Lehmann's bounds on three ¹A₁ levels of two electrons on charges 1, 1, 1 and 1/2 (regular tetrahedron, R = 2 bohr)

Two electrons move in the continuum around fixed point charges: X(1), X(2), X(3) and X(4) form a regular tetrahedron of edge R, where R = 2. In atomic units Ĥ = h₁ + h₂ + 1/r₁₂, with h = −∇²/2 − 1/r_X(1) − 1/r_X(2) − 1/r_X(3) − (1/2)/r_X(4). Energies omit the Coulomb energy among the centres, 3·(1/2)/2 + 3·1/2 = 2.25. The point group is C3v, with X(1) at (0.58, 1.00, −0.23), X(2) at (0.58, −1.00, −0.23), X(3) at (−1.15, 0, −0.23) and X(4) at (0, 0, 1.40). In the sector ¹A₁ (totally symmetric), the levels are E₀ ≤ E₁ ≤ …, with each multiplet counted once. Enclose the lowest few together.

Energy bounds are rounded outwards (lower ones and ρ down, upper ones up), and certified gaps are rounded up. Heights above E₀ and their percentages come from the printed bounds.

The states of h below −0.309 are counted by the eigenvalues above 1 of its Birman–Schwinger kernel. Expanding that in 1540 Sturmians, with a bound on the rest, shows that eigenvalue number 30 is at most 0.943, so there are only 29: 10×a₁ + 9×e + a₂. Gaussian orbitals |i⟩ approximate those, and 2×a₁ + 2×e more allow for correlation. Bounds on their residuals prove h ≥ Σ eᵢ|i⟩⟨i| − 0.309(1 − P), where P projects on all 35. These are the main ones used below, with their radius about the centre of charge, their mean inverse distance from each kind of centre (which shows where they sit) and their e:

orbital | √⟨r²⟩ | ⟨1/r_X(1)⟩ | ⟨1/r_X(4)⟩ | e
1a₁ | 1.41 | 0.79 | 0.61 | −2.0054
1e | 1.91 | 0.71 | 0.47 | −1.3447
2a₁ | 2.18 | 0.49 | 0.76 | −1.1425
3a₁ | 3.35 | 0.38 | 0.35 | −0.8279
4a₁ | 3.3 | 0.37 | 0.42 | −0.6710
5a₁ | 4.8 | 0.27 | 0.33 | −0.5530
6a₁ | 6.2 | 0.22 | 0.21 | −0.4463

Without repulsion a configuration has its bare energy, the sum of its e. A state with an electron outside P is only known to lie above −2.0054 − 0.309 = −2.3144, a ceiling on every bound from these orbitals. Bazley's projection restores part of the repulsion: by Cauchy–Schwarz, 1/r₁₂ is at least the operator that is (Q r₁₂ Q)⁻¹ on a set Q of configurations and 0 elsewhere, so that replacement lowers every level.

Alone in Q, a configuration is lifted by 1/⟨r₁₂⟩, which is less than its true ⟨1/r₁₂⟩, while the others stay at their bare energies. The lowest few are:

sector | configuration | bare | ⟨r₁₂⟩ | bare + 1/⟨r₁₂⟩ | ⟨1/r₁₂⟩
¹A₁ | (1a₁)² | −2.0054 − 2.0054 = −4.0108 | 1.831 | −3.46 | 0.703
¹A₁ | 1a₁ 2a₁ | −2.0054 − 1.1425 = −3.1479 | 2.206 | −2.69 | 0.585
¹A₁ | 1a₁ 3a₁ | −2.0054 − 0.8279 = −2.8333 | 3.337 | −2.53 | 0.415
¹A₁ | (1e)² | −1.3447 − 1.3447 = −2.6894 | 2.317 | −2.26 | 0.632
¹A₁ | 1a₁ 4a₁ | −2.0054 − 0.6710 = −2.6764 | 3.301 | −2.37 | 0.379
¹A₁ | 1a₁ 5a₁ | −2.0054 − 0.5530 = −2.5584 | 4.649 | −2.34 | 0.285
¹A₁ | 1a₁ 6a₁ | −2.0054 − 0.4463 = −2.4517 | 5.961 | −2.28 | 0.233

That projection supplies a ρ ≤ Eₙ. Take the lowest n Ritz functions ψ of K correlated Gaussians, with upper bounds λ and residuals r = (Ĥ − λ)ψ. If their matrix of (Ĥ − x)(Ĥ − ρ) has k negative eigenvalues, then at least k levels lie between x and ρ, so Eₙ₋ₖ > x. That is Lehmann's bound. Even with half its kinetic energy, h is certified to stay above −2.6. So with T the electrons' kinetic energy and any s > 0, Ĥ + c ≥ (T + s)/2 for c = 5.2 + s/2. Dividing the product by Ĥ + c gives a weighted bound, in which (ρ + c)μ takes the place of ‖r‖² when x is near λ, for a certified μ ≥ 2⟨r|(T + s)⁻¹|r⟩. For comparison, "one by one" estimates the gap from applying that to single functions from the top down, each taking as its ρ the better of the result for the level above and Bazley's bound on it.

¹A₁ has 12·13/2 (a₁⊗a₁) + 11·12/2 (e⊗e) + 1·2/2 (a₂⊗a₂) = 145 configurations. With Q made from the lowest orbitals:

orbitals | size of Q | E₀ ≥ | E₁ ≥ | E₂ ≥ | E₃ ≥
1 | 1 | −3.4646 | −3.1479 | −2.8333 | −2.6894
3 | 2 | −3.4465 | −3.1479 | −2.8333 | −2.6764
4 | 4 | −3.4420 | −2.8333 | −2.6932 | −2.6764
5 | 7 | −3.4304 | −2.6931 | −2.6764 | −2.5584
8 | 13 | −3.4297 | −2.6883 | −2.5584 | −2.5131
13 | 25 | −3.4259 | −2.6763 | −2.5075 | −2.4517
18 | 44 | −3.4229 | −2.6759 | −2.5033 | −2.3876
29 | 101 | −3.4214 | −2.6718 | −2.5021 | −2.3742
32 | 122 | −3.4097 | −2.6715 | −2.4929 | −2.3739
35 | 145 | −3.4079 | −2.6652 | −2.4927 | −2.3716

Take n = 3, ρ = −2.372, s = 1 and c = 5.7. In brackets is each Ritz value's gap to its weighted lower bound, with both rounded outwards:

K | λ₀ | λ₁ | λ₂ | seconds
6 | −3.348 (0.396) | −2.602 (0.925) | −2.450 (0.917) | 0.8
12 | −3.373 (0.071) | −2.630 (0.544) | −2.464 (0.469) | 1.7
24 | −3.380 (0.016) | −2.639 (0.102) | −2.476 (0.135) | 4.5
48 | −3.3817 (0.0027) | −2.642 (0.018) | −2.478 (0.030) | 13
96 | −3.38198 (0.00040) | −2.6431 (0.0028) | −2.4785 (0.0043) | 40
192 | −3.382024 (0.000058) | −2.64323 (0.00041) | −2.47861 (0.00069) | 150

At K = 192, the certified gaps compare with the estimates from the matrix's diagonal alone:

level | ‖r‖²/(ρ − λ) | unweighted gap | μ(ρ + c)/(ρ − λ) | weighted gap | one by one
E₀ | 0.0221/1.010024 ≈ 0.022 | 0.023 | 1.74×10⁻⁵·3.328/1.010024 ≈ 5.7×10⁻⁵ | 0.000058 | 7.2×10⁻⁵
E₁ | 0.0261/0.27123 ≈ 0.096 | 0.097 | 3.27×10⁻⁵·3.328/0.27123 ≈ 0.00040 | 0.00041 | 0.00064
E₂ | 0.0211/0.10661 ≈ 0.20 | 0.20 | 2.17×10⁻⁵·3.328/0.10661 ≈ 0.00068 | 0.00069 | 0.00068

level | leading configurations (uncertified) | best enclosure | height above E₀
E₀ | (1a₁)² 95% | [−3.382082, −3.382024] | —
E₁ | 1a₁ 2a₁ 88%, 1a₁ 5a₁ 8% | [−2.64364, −2.64323] | [0.738384, 0.738852] (±0.032%)
E₂ | 1a₁ 3a₁ 83%, 1a₁ 6a₁ 13% | [−2.47930, −2.47861] | [0.902724, 0.903472] (±0.041%)